Bounds on ground-state correlations in the Kondo lattice model on the two-leg ladder at n = 1/4

Spin-½ electrons move on an infinite one-dimensional lattice with sites A and B in each cell. Each site i also has a localized spin ½, labelled i′. Each cell's bonds, with the far end's cell offset in brackets, are of two types:
  α (legs): A–A(1), B–B(1), with t = 1
  β (rungs): A–B, with t = 2
Each site has three bonds.

  H = −Σ_bonds t T_ij + Σ_sites J_K S_i·S_i′,

with T_ij = Σ_σ (c†_iσ c_jσ + h.c.), n_i = n_i↑ + n_i↓ and S_i the spin at i. Here J_K = 3. There are n = 1/4 electrons per site, or 1/2 per cell, and e is the ground-state energy per site. What can be proved about ⟨S(A0)·S(A0′)⟩ and ⟨T(A0,A1)⟩ and about other local means, in any ground state averaged over the translations and point symmetries of H? Sites are named by position, so B1 is site B of cell 1.

Bounds and proved ranges are rounded outwards (lower ends down, upper ends up), and a tiny safety margin can shift even round values. Percentages and ratios come from the printed numbers.

Averaging also over spin rotations changes none of the means bounded here. The state's expectation values (moments) have the given density, and obey four more kinds of constraint. Minimizing and maximizing a mean over all symmetric moments that do so is a semidefinite program, whose dual certifies the range.

Positivity: ⟨O†O⟩ ≥ 0 for every O on one bond, and for all linear combinations of the following. Operators are taken from windows: those of radius 0 to 4, counted in bonds, around the site A0 hold 1, 4, 8, 12 and 16 sites. The largest supplies c_i; {b_i, S_i′ c_i}. That of radius 1 supplies S_i; {n_i, n_i², S_i S_i′}; c_i c_i; c†_i c_j; c_i c_j; ñ_i c_j; S_i c_j; c†_i c_j c_j; S_i S_j; ñ_i c_l. Here a pair i, j is a bond; l is two bonds from i; ñ_i = n_i − 1; b_iσ = (2n_i,−σ − 1)c_iσ. Adjoints and all spin components are included, and an index may be primed. These involve 773 moments and give e ≥ −1.2536.

Energy: a ground state lies below every trial state. Uncorrelated sites, filled at random so as to minimize just the on-site terms, have energy −0.5625. A Fermi sea among frozen local spins (hardly any net spin) gives e ≤ −1.0354. Matrix-product states of bond dimension 16, 40 and 100 give e ≤ −1.2102, −1.2127 and −1.2131, the last with Sᶻ = 3/4 per cell. So the moments' energy is held below −1.2131.

Stationarity: ⟨[H, O]⟩ = 0 for every number-conserving O. A search among O of low degree gave 23 independent equations with no new moments, raising the bound to −1.2529.

Stability: the state is a ground state of H − μN for some chemical potential μ, so ⟨O†[H − μN, O]⟩ ≥ 0. This is imposed for linear combinations of one-site operators from the window of radius 1. Since μ is unknown, they have to conserve N. For Hermitian O it is the sum rule ⟨[O, [H, O]]⟩ ≥ 0, and with d_i = n_i↑ n_i↓ and X_ij = Σ_σ (c†_iσ c_jσ + h.c.) n_i,−σ:
  O = n(A0) gives 2⟨T(A0,B0)⟩ + 2⟨T(A0,A1)⟩ ≥ 0;
  O = d(A0) gives 2⟨X(A0,B0)⟩ + 2⟨X(A0,A1)⟩ ≥ 0;
  O = Sᶻ(A0) gives −2⟨S(A0)·S(A0′)⟩ + 0.5⟨T(A0,B0)⟩ + 0.5⟨T(A0,A1)⟩ ≥ 0.

The table has the proved ranges as constraints are added, and then as some are weakened again.
constraints | ⟨S(A0)·S(A0′)⟩ | ⟨T(A0,A1)⟩ | seconds
single bonds and energy | −0.1852 to −0.0710 | 0.265 to 0.501 | 0.1
positivity and energy | −0.1752 to −0.1066 | 0.265 to 0.414 | 4
+ stationarity | −0.1644 to −0.1212 | 0.271 to 0.399 | 4
+ stability | −0.1644 to −0.1212 | 0.271 to 0.399 | 4
all four, with the mean-field ceiling −1.0354 | −0.1771 to −0.0528 | 0.087 to 0.456 | 5
no energy ceiling | −0.1867 to 0.0001 | −0.001 to 0.460 | 4
no energy ceiling and no stability | −0.1871 to 0.0626 | −0.489 to 0.491 | 4
For ⟨S(A0)·S(A0′)⟩, stationarity narrows the range by 37%. With no ceiling it is 4.3 times as wide, and there stability cuts 25% of the range. For ⟨T(A0,A1)⟩, stationarity narrows the range by 14%. With no ceiling it is 3.6 times as wide, and there stability cuts 53% of the range.

With all constraints, and P_ij = c†_i↑ c†_i↓ c_j↓ c_j↑ + h.c., the proved ranges are these, beside uncertified values.
mean | bonds apart | proved range | best trial state | mean field
⟨d(A0)⟩ | 0 | 0.000 to 0.011 | 0.001 | 0.008
⟨T(A0,A1)⟩ | 1 | 0.271 to 0.399 | 0.308 | 0.402
⟨T(A0,B0)⟩ | 1 | 0.390 to 0.481 | 0.463 | 0.500
⟨T(A0,A2)⟩ | 2 | −0.071 to 0.256 | 0.051 | 0.222
⟨S(A0)·S(A0′)⟩ | 0 | −0.1644 to −0.1212 | −0.1474 | −0.0444
⟨S(A0)·S(B0)⟩ | 1 | −0.018 to 0.008 | −0.002 | −0.012
⟨S(A0′)·S(A1′)⟩ | 1 | −0.386 to 0.239 | 0.201 | 0.000
⟨S(A0)·S(A1)⟩ | 1 | −0.024 to 0.015 | −0.00001 | −0.013
⟨S(A0′)·S(B0′)⟩ | 1 | −0.313 to 0.241 | 0.231 | 0.250
⟨S(B0)·S(A1)⟩ | 2 | −0.049 to 0.048 | 0.00001 | −0.013
⟨S(A0′)·S(A2′)⟩ | 2 | −0.682 to 0.250 | 0.181 | −0.250
⟨n(A0) n(B0)⟩ | 1 | 0.000 to 0.052 | 0.004 | 0.016
⟨n(A0) n(A1)⟩ | 1 | 0.000 to 0.084 | 0.036 | 0.033
⟨n(B0) n(A1)⟩ | 2 | 0.000 to 0.101 | 0.036 | 0.033
⟨n(A0) n(A2)⟩ | 2 | 0.000 to 0.174 | 0.062 | 0.055
⟨P(A0,A1)⟩ | 1 | −0.013 to 0.020 | 0.002 | 0.012

The sign of the spin correlation is antiferromagnetic for ⟨S(A0)·S(A0′)⟩, and left open for ⟨S(A0)·S(B0)⟩, ⟨S(A0′)·S(A1′)⟩, ⟨S(A0)·S(A1)⟩, ⟨S(A0′)·S(B0′)⟩, ⟨S(B0)·S(A1)⟩ and ⟨S(A0′)·S(A2′)⟩. The ranges exclude the mean-field value of ⟨T(A0,A1)⟩, ⟨T(A0,B0)⟩, ⟨S(A0)·S(A0′)⟩ and ⟨S(A0′)·S(B0′)⟩. The energy itself is known to 6.1% of the 0.6506 gained over the uncorrelated sites: −1.2529 ≤ e ≤ −1.2131.